Two-dimensional He in a cavity of radius 2.5, antisymmetric: a lower bound from the local energy, built term by term

Electrons 1 and 2 move in the xy plane around a fixed nucleus of charge 2. Their distances from it are a and b, and from each other u, and ∇ acts on the coordinates of both. A hard wall confines them to a ≤ 2.5 and b ≤ 2.5. E is the lowest level with orbital angular momentum 0 whose spatial wave function is antisymmetric in 1 and 2 and even under y → −y. In atomic units
  H = −∇²/2 + V, with V = −2/a − 2/b + 1/u.
A large variational calculation gives E ≈ −7.74005 (computed). The task is to prove a lower bound without a basis set.

Use Hylleraas's coordinates s = a + b, t = a − b and u. Let p = ab, and let c = (a² + b² − u²)/(2ab) be the cosine of the angle at the nucleus. So V = 1/u − 2s/p, and the configurations are |t| ≤ u ≤ s, with a ≤ 2.5 and b ≤ 2.5. The lowest state is unique and has no nodes beyond those that its symmetry forces, so it is χ times a function of s, t and u that is even in t, where χ = st. As ∇²χ = 0, ∇²(χf) = χΔf, where Δf = ∇²f + 2∇χ·∇f/χ. Then
  |∇s|² = 2, |∇t|² = 2, |∇u|² = 2, ∇s·∇t = 0, ∇s·∇u = s(1 − c)/u, ∇t·∇u = t(1 + c)/u, Δs = 4/s + s/p, Δt = 4/t − t/p, Δu = 6/u.

The local energy of φ = χ exp(−S) is
  W = Hφ/φ = V + ΔS/2 − |∇S|²/2.
For any state ψ of this form, integration by parts gives ⟨ψ|H − W|ψ⟩ = ∫|∇ψ − ψ∇φ/φ|²/2 ≥ 0, so E ≥ inf W (Barta's inequality). Here S must be finite inside the region. It may have cusps, but no kink across a surface, which would add a delta function to W. W is concave in the coefficients of S, so optimizing them is a convex problem with one constraint for each configuration, and only a few constraints are active. Adding a multiple of f to S changes W at the rate Δf/2 − ∇S·∇f. It can raise the best bound by at most its coefficient times the sum of these rates, weighted by the active constraints' Lagrange multipliers. Limits are for ε → 0⁺. Where W diverges, the constraint is that its leading coefficient is not negative, and the rates are those of that coefficient. The rates use the printed coefficients. Multipliers and optimized values are only computed. The multipliers add up to 1, apart from those where W diverges, and negligible ones are left out. “Proved” means that W ≥ the bound, with its denominators cleared, was verified rigorously for all configurations by Bernstein subdivision. Proved bounds are rounded down, and the gaps and their percentages come from the bounds and E as printed.

Start with S = αs + βu + γ(ln(6.25 − a²) + ln(6.25 − b²)), for which
  ∂S/∂s = α − γa/(6.25 − a²) − γb/(6.25 − b²),
  ∂S/∂t = −γa/(6.25 − a²) + γb/(6.25 − b²),
  ∂S/∂u = β,
  ΔS = 4α/s + 6β/u + αs/p − 4γ/(6.25 − a²) − 4γa/(s(6.25 − a²)) − 4γa/(t(6.25 − a²)) − 4γa²/(6.25 − a²)² − 4γ/(6.25 − b²) − 4γb/(s(6.25 − b²)) + 4γb/(t(6.25 − b²)) − 4γb²/(6.25 − b²)².
With γ = −0.02, β = −0.2 and α = 4, E ≥ −13.5 is proved, which leaves a gap of 5.8 to the computed E.
At the optimum, the active constraints are:
  (1) s = 4.39, t = 0, u = 1.36 (36° apart as seen from the nucleus): multiplier 1
  (2) s = 1 + ε, t = 1, u = 1 (electron 2 at the nucleus, in line on the same side of the nucleus): εW → α − 4, multiplier 7.1

Each new term comes from a scan of simple ones, with constants sized from the variational wave function. Every candidate in turn is added, with all the coefficients roughly optimized, and one is picked by how much of the gap it closes, with a penalty for a long Δf. The other candidates shown are sampled afterwards, favouring those that gain, but leaving out any that beat it or nearly tie. Pairs of the candidates shown are tried too, though some may be skipped. A pair is kept only if it looks clearly better than those tried that include the term picked and have no tiny coefficient. The search also tries dropping a term that it added earlier, or changing any constant in it. These tries are reported only when they are adopted.

Round 1. About 100 candidates are tried for a term δf, including these:
  f = t²u/(2 + s)², Δf = 2t²(5 + 2c)/(u(2 + s)²) + 12u/(2 + s)² − 2t²u/(p(2 + s)²) + 4st²(c − 1)/(u(2 + s)³) − 8t²u/(s(2 + s)³) − 2st²u/(p(2 + s)³) + 12t²u/(2 + s)⁴.
  f = t²u/(0.5 + s)², Δf = 2t²(5 + 2c)/(u(0.5 + s)²) + 12u/(0.5 + s)² − 2t²u/(p(0.5 + s)²) + 4st²(c − 1)/(u(0.5 + s)³) − 8t²u/(s(0.5 + s)³) − 2st²u/(p(0.5 + s)³) + 12t²u/(0.5 + s)⁴.
  f = ln(5 + s² + t²), Δf = 8(20 + 3s² + 3t²)/(5 + s² + t²)².
One more from the sample is left out, because its weighted sum of rates is unreliable.
With all the coefficients optimized again:
  f | rates at (1), (2) | weighted sum | best δ | bound
  t²u/(2 + s)² | 0.20, −0.30 | −1.9 | no gain (meaning under about 1% of what is left to gain)
  t²u/(0.5 + s)² | 0.34, −1.5 | −10 | no gain
  ln(5 + s² + t²) | −2.4, 0 | −2.4 | −4.0 | −8.2
Keep ln(5 + s² + t²), so that S = αs + βu + γ(ln(6.25 − a²) + ln(6.25 − b²)) + δ ln(5 + s² + t²).
With δ = −4, γ = −0.76, β = −0.02 and α = 4.05, E ≥ −8.26 is proved, which leaves a gap of 0.52.
At the optimum, the active constraints are:
  (1) s = 1.22, t = 0.96, u = 1.22 (in line on opposite sides of the nucleus): multiplier 0.49
  (2) s = 2.19, t = 1.98, u = 1.98 (in line on the same side of the nucleus): multiplier 0.31
  (3) s = 1.32, t = 1.14, u = 1.14 (in line on the same side of the nucleus): multiplier 0.2

Round 2. About 100 candidates are tried for a term ηf, including these:
  f = u/(5 + s)², Δf = 6/(u(5 + s)²) − 4s(1 − c)/(u(5 + s)³) − 8u/(s(5 + s)³) − 2su/(p(5 + s)³) + 12u/(5 + s)⁴.
  f = u²/(0.5 + s), Δf = 16/(0.5 + s) − 4s(1 − c)/(0.5 + s)² − 4u²/(s(0.5 + s)²) − su²/(p(0.5 + s)²) + 4u²/(0.5 + s)³.
  f = t⁴/(0.5 + s)³, Δf = 40t²/(0.5 + s)³ − 4t⁴/(p(0.5 + s)³) − 12t⁴/(s(0.5 + s)⁴) − 3st⁴/(p(0.5 + s)⁴) + 24t⁴/(0.5 + s)⁵.
  f = t²u/s², Δf = 2t²(3 + 4c)/(s²u) + 12u/s² + 4t²u/s⁴ − 4t²u/(s²p).
  f = s³, Δf = 24s + 3s³/p.
  f = a³ + b³, Δf = 3(6s² + t²)/s.
With all the coefficients optimized again:
  f | rates at (1), (2), (3) | weighted sum | best η | bound
  u/(5 + s)² | −0.099, 0.062, 0.10 | −0.0093 | −1.8 | −8.23
  u²/(0.5 + s) | −4.7, 5.1, 6.6 | 0.60 | 0.074 | −8.21
  t⁴/(0.5 + s)³ | 3.1, 0.42, 1.4 | 1.9 | 0.026 | −8.22
  t²u/s² | 1.1, 3.7, 6.0 | 2.9 | 0.058 | −8.11
  s³ | 8.0, −5.9, 16 | 5.3 | 0.0030 | −8.24
  a³ + b³ | 4.8, −20, 4.3 | −3.0 | −0.039 | −8.17
Keep t²u/s², so that S = αs + βu + γ(ln(6.25 − a²) + ln(6.25 − b²)) + δ ln(5 + s² + t²) + ηt²u/s².
With η = 0.06, δ = −4.2, γ = −0.68, β = −0.08 and α = 4.243, E ≥ −8.12 is proved, which leaves a gap of 0.38.
At the optimum, the active constraints are:
  (1) s = 1.23, t = 0.84, u = 1.01 (77° apart as seen from the nucleus): multiplier 0.54
  (2) s = 2.27, t = 1.91, u = 1.91 (in line on the same side of the nucleus): multiplier 0.21
  (3) s = 1.29, t = 1.13, u = 1.29 (in line on opposite sides of the nucleus): multiplier 0.17
  (4) s = 2.09, t = 2.03, u = 2.09 (in line on opposite sides of the nucleus): multiplier 0.08

Round 3. About 100 candidates are tried for a term ζf, including these:
  f = a⁴ + b⁴, Δf = 16(s² + t²).
  f = s²t², Δf = 12s² + 12t².
  f = u²/(0.5 + u), Δf = 16/(0.5 + u) − 14u/(0.5 + u)² + 4u²/(0.5 + u)³.
  f = t²u, Δf = 2t²(5 + 2c)/u + 12u − 2t²u/p.
  f = st², Δf = 12s + 4t²/s − st²/p.
  f = s³.
With all the coefficients optimized again:
  f | rates at (1), (2), (3), (4) | weighted sum | best ζ | bound
  a⁴ + b⁴ | 8.4, −46, 9.3, −39 | −6.7 | −0.012 | −8.05
  s²t² | 7.4, −50, 5.3, −54 | −9.9 | −0.0019 | −8.09
  u²/(0.5 + u) | 1.1, 2.3, −3.2, −5.3 | 0.11 | 0.096 | −8.10
  t²u | 7.8, 15, −8.4, −140 | −5.3 | no gain
  st² | 5.7, −14, −0.87, −74 | −5.9 | no gain
  s³ | 2.3, −36, 19, 150 | 8.9 | no gain
Keep a⁴ + b⁴, so that S = αs + βu + γ(ln(6.25 − a²) + ln(6.25 − b²)) + δ ln(5 + s² + t²) + ηt²u/s² + ζ(a⁴ + b⁴).
With ζ = −0.012, η = 0.06, δ = −4.2, γ = −1, β = −0.08 and α = 4.24, E ≥ −8.07 is proved, which leaves a gap of 0.33.
At the optimum, the active constraints are:
  (1) s = 1.34, t = 0.95, u = 1.06 (60° apart as seen from the nucleus): multiplier 0.48
  (2) s = 1.42, t = 1.29, u = 1.42 (in line on opposite sides of the nucleus): multiplier 0.37
  (3) s = 2.31, t = 1.81, u = 1.81 (in line on the same side of the nucleus): multiplier 0.15
  (4) s = 4 − ε, t = 1, u = 1 (electron 1 at the wall, in line on the same side of the nucleus): ε²W → −2γ² − 2γ, multiplier 0.064

Round 4. About 90 candidates are tried for a term κf, including these:
  f = st²/(s² + t²), Δf = 4(3s² − t²)(s² + st − t²)(s² − st − t²)/(s(s² + t²)²(s² − t²)).
  f = ln(1 + s² + t²), Δf = 8(4 + 3s² + 3t²)/(1 + s² + t²)².
  f = t⁴/(0.5 + s)⁴, Δf = 40t²/(0.5 + s)⁴ − 4t⁴/(p(0.5 + s)⁴) − 16t⁴/(s(0.5 + s)⁵) − 4st⁴/(p(0.5 + s)⁵) + 40t⁴/(0.5 + s)⁶.
  f = u/(5 + s), Δf = 6/(u(5 + s)) − 2s(1 − c)/(u(5 + s)²) − 4u/(s(5 + s)²) − su/(p(5 + s)²) + 4u/(5 + s)³.
  f = u²/(10 + s²), Δf = 16/(10 + s²) − 8s²(1 − c)/(10 + s²)² − 12u²/(10 + s²)² − 2s²u²/(p(10 + s²)²) + 16s²u²/(10 + s²)³.
  f = t²/(10 + s + u), Δf = 12/(10 + s + u) − 2t²/(p(10 + s + u)) − 4t²/(s(10 + s + u)²) − 2t²(5 + 2c)/(u(10 + s + u)²) − st²/(p(10 + s + u)²) + 4st²(1 − c)/(u(10 + s + u)³) + 8t²/(10 + s + u)³.
With all the coefficients optimized again:
  f | rates at (1), (2), (3), (4) | weighted sum | best κ | bound
  st²/(s² + t²) | 0.86, −2.9, 0.075, 0 | −0.65 | −0.035 | −8.03
  ln(1 + s² + t²) | 0.14, 0.11, −1.9, 0 | −0.18 | −0.44 | −7.99
  t⁴/(0.5 + s)⁴ | 2.1, −1.4, 2.1, 0 | 0.81 | 0.011 | −8.05
  u/(5 + s) | 0.37, −0.76, 0.46, 0 | −0.035 | no gain
  u²/(10 + s²) | 0.557, −1.01, 0.944, 0 | 0.035 | no gain
  t²/(10 + s + u) | 0.40, −0.63, 0.13, 0 | −0.022 | no gain
Keep ln(1 + s² + t²), so that S = αs + βu + γ(ln(6.25 − a²) + ln(6.25 − b²)) + δ ln(5 + s² + t²) + ηt²u/s² + ζ(a⁴ + b⁴) + κ ln(1 + s² + t²).
With κ = −0.44, ζ = −0.017, η = 0.05, δ = −3.39, γ = −1, β = −0.076 and α = 4.2, E ≥ −8 is proved, which leaves a gap of 0.26.
At the optimum, the active constraints are:
  (1) s = 2.05, t = 1.64, u = 1.64 (in line on the same side of the nucleus): multiplier 0.43
  (2) s = 1.41, t = 1.32, u = 1.41 (in line on opposite sides of the nucleus): multiplier 0.23
  (3) s = 1.11, t = 0.69, u = 1.02 (120° apart as seen from the nucleus): multiplier 0.19
  (4) s = 0.96, t = 0, u = 0.96 (in line on opposite sides of the nucleus): multiplier 0.15
  (5) s = 4 − ε, t = 1, u = 1 (electron 1 at the wall, in line on the same side of the nucleus): ε²W → −2γ² − 2γ, multiplier 0.088

Round 5. About 90 candidates are tried for a term νf, including these:
  f = u²/(10 + s²).
  f = ln(1 + a²) + ln(1 + b²), Δf = 256(4 + s² + t²)²/((4 + s² + 2st + t²)²(4 + s² − 2st + t²)²).
  f = u², Δf = 16.
  f = ln(3 + s²), Δf = 12/(3 + s²) + 2s²/(p(3 + s²)) − 8s²/(3 + s²)².
  f = ln(10 + s²), Δf = 12/(10 + s²) + 2s²/(p(10 + s²)) − 8s²/(10 + s²)².
With all the coefficients optimized again:
  f | rates at (1), (2), (3), (4), (5) | weighted sum | best ν | bound
  u²/(10 + s²) | 1.0, −1.1, −0.11, −0.28, 0 | 0.11 | 0.11 | −7.979
  ln(1 + a²) + ln(1 + b²) | −0.84, 1.4, 1.1, 1.0, 0 | 0.32 | 0.16 | −7.958
  u² | 13, −8.7, −0.70, −2.5, 0 | 3.1 | 0.0078 | −7.969
  ln(3 + s²) | −1.6, 4.0, −0.27, −0.37, 0 | 0.13 | no gain
  ln(10 + s²) | −0.737, 1.75, −0.0353, −0.0777, 0 | 0.067 | no gain
Keep ln(1 + a²) + ln(1 + b²), so that S = αs + βu + γ(ln(6.25 − a²) + ln(6.25 − b²)) + δ ln(5 + s² + t²) + ηt²u/s² + ζ(a⁴ + b⁴) + κ ln(1 + s² + t²) + ν(ln(1 + a²) + ln(1 + b²)).
With ν = 0.17, κ = −0.5, ζ = −0.02, η = 0.02, δ = −3.25, γ = −1, β = −0.038 and α = 4.08, E ≥ −7.97 is proved, which leaves a gap of 0.23.
At the optimum, the active constraints are:
  (1) s = 1.09, t = 0.56, u = 1.09 (in line on opposite sides of the nucleus): multiplier 0.47
  (2) s = 1.91, t = 1.58, u = 1.58 (in line on the same side of the nucleus): multiplier 0.47
  (3) s = 3.6, t = 0.1, u = 3.2 (125° apart as seen from the nucleus): multiplier 0.05
  (4) s = 1, t = 0, u = 1 (in line on opposite sides of the nucleus): multiplier 0.01
  (5) s = 1 + ε, t = 1, u = 1 (electron 2 at the nucleus, in line on the same side of the nucleus): εW → α − 4η − 4, multiplier 1.8
  (6) s = 4 − ε, t = 1, u = 1 (electron 1 at the wall, in line on the same side of the nucleus): ε²W → −2γ² − 2γ, multiplier 0.064

Round 6. Try other constants in the term ln(1 + s² + t²), written as ln(k + s² + t²):
  k = 0.2: −7.921
  k = 0.5: −7.938
Keep k = 0.2, so that S = αs + βu + γ(ln(6.25 − a²) + ln(6.25 − b²)) + δ ln(5 + s² + t²) + ηt²u/s² + ζ(a⁴ + b⁴) + κ ln(0.2 + s² + t²) + ν(ln(1 + a²) + ln(1 + b²)).
With ν = 0.2, κ = −0.3, ζ = −0.017, η = 0.022, δ = −3.68, γ = −1, β = −0.045 and α = 4.09, E ≥ −7.929 is proved, which leaves a gap of 0.19.
The search went further, but those steps are left out, as each gained little or was not proved.

In all, S = 4.09s − 0.045u − (ln(6.25 − a²) + ln(6.25 − b²)) − 3.68 ln(5 + s² + t²) + 0.022t²u/s² − 0.017(a⁴ + b⁴) − 0.3 ln(0.2 + s² + t²) + 0.2(ln(1 + a²) + ln(1 + b²))
gives E ≥ −7.929. The gap is 3.3% of the first one. Optimized, all the terms give −7.921, and leaving out one that was added earlier would give:
  without ln(5 + s² + t²): −9.07
  without t²u/s²: −7.97
  without a⁴ + b⁴: −8.02
  without ln(0.2 + s² + t²): −8.03